First stop band for sound in a laminate of four layers

Longitudinal waves cross an infinite laminate of period 1, obeying −(p u′)′ = λ w u with λ = (2πν)². Its layers have thicknesses d = 0.2, 0.3, 0.1 and 0.4, moduli p = 5, 20, 4 and 50, and densities w = 5, 5, 3 and 1.5. Bound the frequencies ν₁ and ν₂ at the edges of the first gap.

Bounds are rounded outwards (lower ones down, upper ones up). Percentages come from the printed numbers, and those after “at least” are rounded down.

The edges are the two lowest antiperiodic eigenvalues λⱼ = 1/xⱼ, and by Hadamard's theorem the period's transfer matrix has (2 + tr T)/4 = Π(1 − λxⱼ). A layer with r = d/p, m = wd and φ² = λrm multiplies (u, pu′) by [[cos φ, r sin φ/φ], [−λm sin φ/φ, cos φ]]. The running product T is a power series with exact rational coefficients, shown here cut short and rounded:

through layer | r | m | T₁₁ | T₁₂ | T₂₁ | T₂₂
1 | 0.04 | 1 | 1 − 0.02λ + 6.6667×10⁻⁵λ² | 0.04 − 0.00026667λ | −λ + 0.0066667λ² | 1 − 0.02λ + 6.6667×10⁻⁵λ²
2 | 0.015 | 1.5 | 1 − 0.04625λ + 0.00046901λ² | 0.055 − 0.0010729λ | −2.5λ + 0.053542λ² | 1 − 0.09125λ + 0.00093776λ²
3 | 0.025 | 0.3 | 1 − 0.1125λ + 0.0020615λ² | 0.08 − 0.0035917λ | −2.8λ + 0.077167λ² | 1 − 0.1115λ + 0.0016248λ²
4 | 0.008 | 0.6 | 1 − 0.1373λ + 0.0029677λ² | 0.088 − 0.0046821λ | −3.4λ + 0.15187λ² | 1 − 0.1619λ + 0.0040868λ²

The full, unrounded product has
(2 + tr T)/4 ≈ 1 − 0.0748 λ + 0.00176361 λ² − 1.56713×10⁻⁵ λ³ + 7.29354×10⁻⁸ λ⁴ − 2.09161×10⁻¹⁰ λ⁵ + …

The xⱼ are the Green's operator's eigenvalues, all positive, and Newton's identities give its traces sₙ = Σ xⱼⁿ:
s₁ = Σr Σm/4 = 0.088×3.4/4 = 0.0748
s₂ ≈ 0.0748 s₁ − 0.00176361 × 2 ≈ 0.00206782
s₃ ≈ 0.0748 s₂ − 0.00176361 s₁ + 1.56713×10⁻⁵ × 3 ≈ 6.97688×10⁻⁵
s₄ ≈ 0.0748 s₃ − 0.00176361 s₂ + 1.56713×10⁻⁵ s₁ − 7.29354×10⁻⁸ × 4 ≈ 2.45235×10⁻⁶
s₅ ≈ 0.0748 s₄ − 0.00176361 s₃ + 1.56713×10⁻⁵ s₂ − 7.29354×10⁻⁸ s₁ + 2.09161×10⁻¹⁰ × 5 ≈ 8.83865×10⁻⁸

Since x₁ ≤ s₁, ν₁ ≥ 0.581 (Lyapunov, Krein). The ratio sₙ/sₙ₋₁ bounds x₁ from below, being a weighted mean of the xⱼ. Likewise the roots of (s₃ − xs₂)(s₅ − xs₄) = (s₄ − xs₃)² are Ritz values, and bound x₁ and x₂ from below. From these s₂ to s₅, x² − 0.057393x + 0.00075049 ≈ 0, so x₁ ≥ 0.037240 and x₂ ≥ 0.0201. Each leaves less of s₅ for the other: x₁⁵ + x₂⁵ ≤ s₅, with x₂ ≤ x₁, gives x₁ ≤ 0.038548 and x₂ ≤ 0.0279. The exact traces confirm all four. Without rounding, in terms of ν = 1/(2π√x), and ending at other traces, against a true gap of about 0.2008 (uncertified, from the roots of 2 + tr T):

last trace | ν₁ | ν₂ | share of the gap proved
1 | ≥ 0.581 | ≥ 0.822 | none
2 | [0.746, 0.958] | ≥ 0.887 | none
3 | [0.784, 0.867] | ≥ 0.896 | 14.4%
4 | [0.800, 0.846] | [0.910, 2.041] | 31.9%
5 | [0.810, 0.825] | [0.953, 1.122] | 63.7%
6 | [0.8154, 0.8171] | [1.001, 1.029] | 91.6%
7 | [0.81604, 0.81619] | [1.0146, 1.0185] | 98.8%
8 | [0.816097, 0.816110] | [1.01659, 1.01711] | 99.8%
9 | [0.8161018, 0.8161030] | [1.016857, 1.016928] | 99.98%

Nine traces take 19 ms and forbid 0.8161030 < ν < 1.016857, a band 22% as wide as its central frequency. By their upper bounds, the two edges supply at least 50% and 32% of s₁, and 78% and 21% of s₃. The travel time is Σ√(rm) ≈ 0.200 + 0.150 + 0.0866 + 0.0693, so Bragg's condition gives ν ≈ 0.988, inside the gap.